Bound states of a waveguide link with two leads

· · · · · ← A ·
· · · · · · B ·
· C D · · E F G
· · H I J K · ·
· L M N · · · ·
← O · P · · · ·

A to P are unit squares. Each arrow continues its row or column to infinity. With hard walls, bound the eigenvalues λₙ of −∇² below the continuum.

Bounds are rounded outwards (lower ones down, upper ones up). Gaps and binding energies come from the printed numbers.

The leads are 1 wide, so the continuum's edge is π² = 9.869604. Hersch's method gives each shared border its own number p, and adds p∫ψ² over that border to the energy on one side and −p∫ψ² on the other, which changes nothing in total. Each piece then separates into intervals with these Robin coefficients at their ends (∞ at walls), and λ₁ is at least the lowest piece's level. The table gives each interval's two coefficients and its ground state, with rounded constants and coordinates measured within the piece, and adds up the exact levels, each rounded down.

piece | x ends: ground state | y ends: ground state | level ≥
A | (2.48, ∞): sin(2.38(1−x)) | (−1.5, ∞): sinh(1.29(1−y)) | 5.65 − 1.66 = 3.99
B | (∞, ∞): sin(πx) | (−2.4, 1.5): cosh(2.41(1−y) + 0.73) | 9.86 − 5.81 = 4.05
C | (∞, −2.5): sinh(2.46x) | (∞, ∞): sin(πy) | −6.08 + 9.86 = 3.78
D | (2.5, ∞): sin(2.38(1−x)) | (−1.5, ∞): sinh(1.29(1−y)) | 5.66 − 1.66 = 4.00
E | (∞, 1.4): sin(2.15x) | (−1.3, ∞): sinh(0.978(1−y)) | 4.61 − 0.96 = 3.65
F | (−1.4, 2.5): sinh(1.34(1−x) + 0.60) | (∞, 2.4): sin(2.36y) | −1.81 + 5.58 = 3.77
G | (−2.5, ∞): sinh(2.46(1−x)) | (∞, ∞): sin(πy) | −6.08 + 9.86 = 3.78
H | (∞, 0.4): sin(1.79x) | (−0.3, 1.5): sin(0.728(1−y) + 0.45) | 3.20 + 0.53 = 3.73
I | (−0.4, 2.4): sin(0.783(1−x) + 0.32) | (0.3, ∞): sin(1.74(1−y)) | 0.61 + 3.03 = 3.64
J | (−2.4, 1.2): cosh(2.41(1−x) + 0.55) | (∞, ∞): sin(πy) | −5.83 + 9.86 = 4.03
K | (−1.2, ∞): sinh(0.790(1−x)) | (∞, 1.3): sin(2.12y) | −0.63 + 4.49 = 3.86
L | (∞, −1.3): sinh(0.978x) | (1.5, ∞): sin(2.17(1−y)) | −0.96 + 4.72 = 3.76
M | (1.3, −0.2): sin(0.780x + 0.54) | (∞, 0.3): sin(1.74y) | 0.60 + 3.03 = 3.63
N | (0.2, ∞): sin(1.69(1−x)) | (2.5, −0.3): sin(0.903y + 0.35) | 2.85 + 0.81 = 3.66
O | (2.48, ∞): sin(2.38(1−x)) | (∞, −1.5): sinh(1.29y) | 5.65 − 1.66 = 3.99
P | (∞, ∞): sin(πx) | (∞, −2.5): sinh(2.46y) | 9.86 − 6.08 = 3.78

The leads at A and O, with p = −2.48, have π² − 2.48² ≥ 3.71. So λ₁ ≥ 3.63.

Cutting off a lead 1.5 widths down with a Robin wall of coefficient κ leaves a tail that costs at least its threshold minus κ². So λₙ is at least the smaller of that and the cut region's n-th level, which finite elements bound by Lehmann–Goerisch. The same functions, with tails that decay at the rate κ, give upper bounds. Binding is the edge minus the upper bound.

n | κ | lower | upper | binding/edge | gap/binding
1 | 2.398 | 4.11654 | 4.11657 | 58.3% | 0.00052%
2 | 1.526 | 7.53680 | 7.53739 | 23.6% | 0.025%
3 | 1.255 | 8.29178 | 8.29192 | 16.0% | 0.0089%
4 | 1.044 | 8.77906 | 8.77925 | 11.0% | 0.017%
5 | 0.8877 | 9.08106 | 9.08127 | 7.99% | 0.027%
6 | 0.6032 | 9.50546 | 9.50555 | 3.69% | 0.025%

Neumann cuts 0.5 widths down the leads leave level 7 at or above 9.870, so exactly six levels lie below the edge. The maps give the trial probabilities in percent (uncertified), with the sign of ψ, or ± where both signs matter.

n = 1, with under 1% in the leads:
 ·  ·  ·  ·  · <1  ·
 ·  ·  ·  ·  · <1  ·
<1  1  ·  · <1 <1 <1
 · 24 24  1 <1  ·  ·
 1 24 24  ·  ·  ·  ·
<1  ·  1  ·  ·  ·  ·

n = 2, with under 1% in the leads:
  ·   ·   ·   ·   ·  +2   ·
  ·   ·   ·   ·   · +12   ·
 <1  <1   ·   · +23 +47  +5
  ·  <1  <1  +2  +9   ·   ·
 <1  <1  <1   ·   ·   ·   ·
 <1   ·  <1   ·   ·   ·   ·

n = 3, with 7% in the leads:
  ·   ·   ·   ·   ·  <1   ·
  ·   ·   ·   ·   ·  <1   ·
 <1  −1   ·   ·  <1  <1  <1
  ·  ±2  −9  −2  <1   ·   ·
+34 +17  −2   ·   ·   ·   ·
+26   ·  <1   ·   ·   ·   ·

n = 4, with under 1% in the leads:
  ·   ·   ·   ·   ·  <1   ·
  ·   ·   ·   ·   ·  <1   ·
 +7 +32   ·   ·  <1  <1  <1
  · +30  ±3  −1  <1   ·   ·
 <1  ±3 −20   ·   ·   ·   ·
 <1   ·  −4   ·   ·   ·   ·

n = 5, with 12% in the leads (rounding makes the sum 98%):
  ·   ·   ·   ·   · −19   ·
  ·   ·   ·   ·   · −12   ·
 <1  <1   ·   ·  +9  −4  −1
  ·  <1  +2 +11 +22   ·   ·
 +1  −1  −1   ·   ·   ·   ·
 +3   ·  <1   ·   ·   ·   ·

n = 6, with 29% in the leads:
  ·   ·   ·   ·   · +24   ·
  ·   ·   ·   ·   ·  ±5   ·
 <1  <1   ·   ·  ±1  −7  −2
  ·  ±1  +7  +8  +5   ·   ·
 +1  −4  ±1   ·   ·   ·   ·
 +5   ·  <1   ·   ·   ·   ·